Diffusion coefficient of an exclusion process with neighbour-dependent hopping

Each site of an infinite chain is empty (0) or holds a particle (1). Strings of adjacent sites change at these rates:
0100 ⇌ 0010: 4 both ways
0101 ⇌ 0011: 1 both ways
1100 ⇌ 1010: 1 both ways
1101 ⇌ 1011: 1 both ways
In equilibrium the sites are independent, and 0, 1 have probabilities 3/4, 1/4. Particles are conserved, so there is no gap: if nothing else is conserved, hydrodynamics predicts that a wave of small wave number k relaxes at the rate Dk². Bound the Green–Kubo coefficient D.

Bounds are rounded outwards (lower ones down, upper ones up). Percentages come from the printed bounds, and the one after “at least” is rounded down.

The density is 1/4, and the particle number's variance per site is χ = 3/16. By the Varadhan–Spohn formula, Dχ is the infimum of ΣPc(d + δG)². The sum is over the forward moves, of probability P, rate c and particle displacement d, and δG is the change in any weighted count G of local patterns. G = 0 gives Dχ ≤ (27/256)(4) + (9/256) + (9/256) + (3/256) = 129/256, so D ≤ 43/16.

Upper bounds. Let N count a pattern, with * for any site. Scaling one count optimally removes b²/A, where b = ΣPc·d·δG and A = ΣPc·δG². For G = N(1*11) − N(11*1), the flux Pc, in units of 1/65536, splits by (d, δG) as (1, −1): 1890, (1, 0): 27003, (1, 1): 3780, (1, 2): 351. The distinct gains from a pattern of up to 4 sites that contains no 0, alone or less its mirror image:
G | b | A | D ≤
N(1*11) | 81/4096 | 207/4096 | 2.647
N(1*11) − N(11*1) | 81/2048 | 0.1079 | 2.611

Lower bounds. Take other reversible rates a, of either sign, on the same moves, such that forward minus backward rates in a window equal h(window less its last site) − h(window less its first). Then ΣPa·δG = 0 for every G, and Cauchy–Schwarz gives Dχ ≥ (ΣPad)²/Σ(Pa²/c).
With each rule padded to 4 sites, take a = 7 for 0100→0010, 3 for 0101→0011, 3 for 1100→1010, −1 for 1101→1011. Then h = 7[*1*] − 4[*11] + 4[1*1] − 4[11*], where brackets test a pattern. So Dχ ≥ (15/16)²/(1983/1024), and D ≥ 2.420.
With each rule padded to 6 sites, take a = 18 for 001000→000100, 16 for 001001→000101, 16 for 101000→100100, 14 for 101001→100101, 6 for 001010→000110, 9 for 001011→000111, 4 for 101010→100110, 7 for 101011→100111, 6 for 011000→010100, 4 for 011001→010101, 9 for 111000→110100, 7 for 111001→110101, −1 for 011010→010110, 2 for 011011→010111, 2 for 111010→110110, 5 for 111011→110111. Then h = 18[**1**] − 2[**1*1] − 12[**11*] + 5[**111] + 2[*1**1] + 10[*1*1*] − 5[*1*11] − 12[*11**] + 5[*111*] + 2[1**1*] − 2[1*1**] − 5[11*1*] + 5[111**]. So Dχ ≥ (573/256)²/(10875/1024), and D ≥ 2.515.

Optimizing over all patterns, or all such rates, within a window:
sites | independent choices of a | D ≥ | D ≤ | seconds
2 | – | – | 2.688 | <0.01
3 | – | – | 2.688 | <0.01
4 | 2 | 2.421 | 2.611 | <0.01
5 | – | – | 2.596 | 0.01
6 | 4 | 2.516 | 2.5904 | 0.1
7 | – | – | 2.5889 | 0.1
8 | 10 | 2.571 | 2.5883 | 0.6
10 | 32 | 2.5819 | – | 1

So 2.5819 ≤ D ≤ 2.5883, a width of 0.25% of the upper bound. The uncorrelated estimate G = 0 is too high by at least 3.8%. With the same rates at other densities (a on 8 sites, G on 7):
density | bound from G = 0 | D ≥ | D ≤
1/28 | 3.790 | 3.785 | 3.786
1/10 | 3.430 | 3.401 | 3.407
1/2 | 1.750 | 1.577 | 1.596
3/4 | 1.188 | 1.110 | 1.115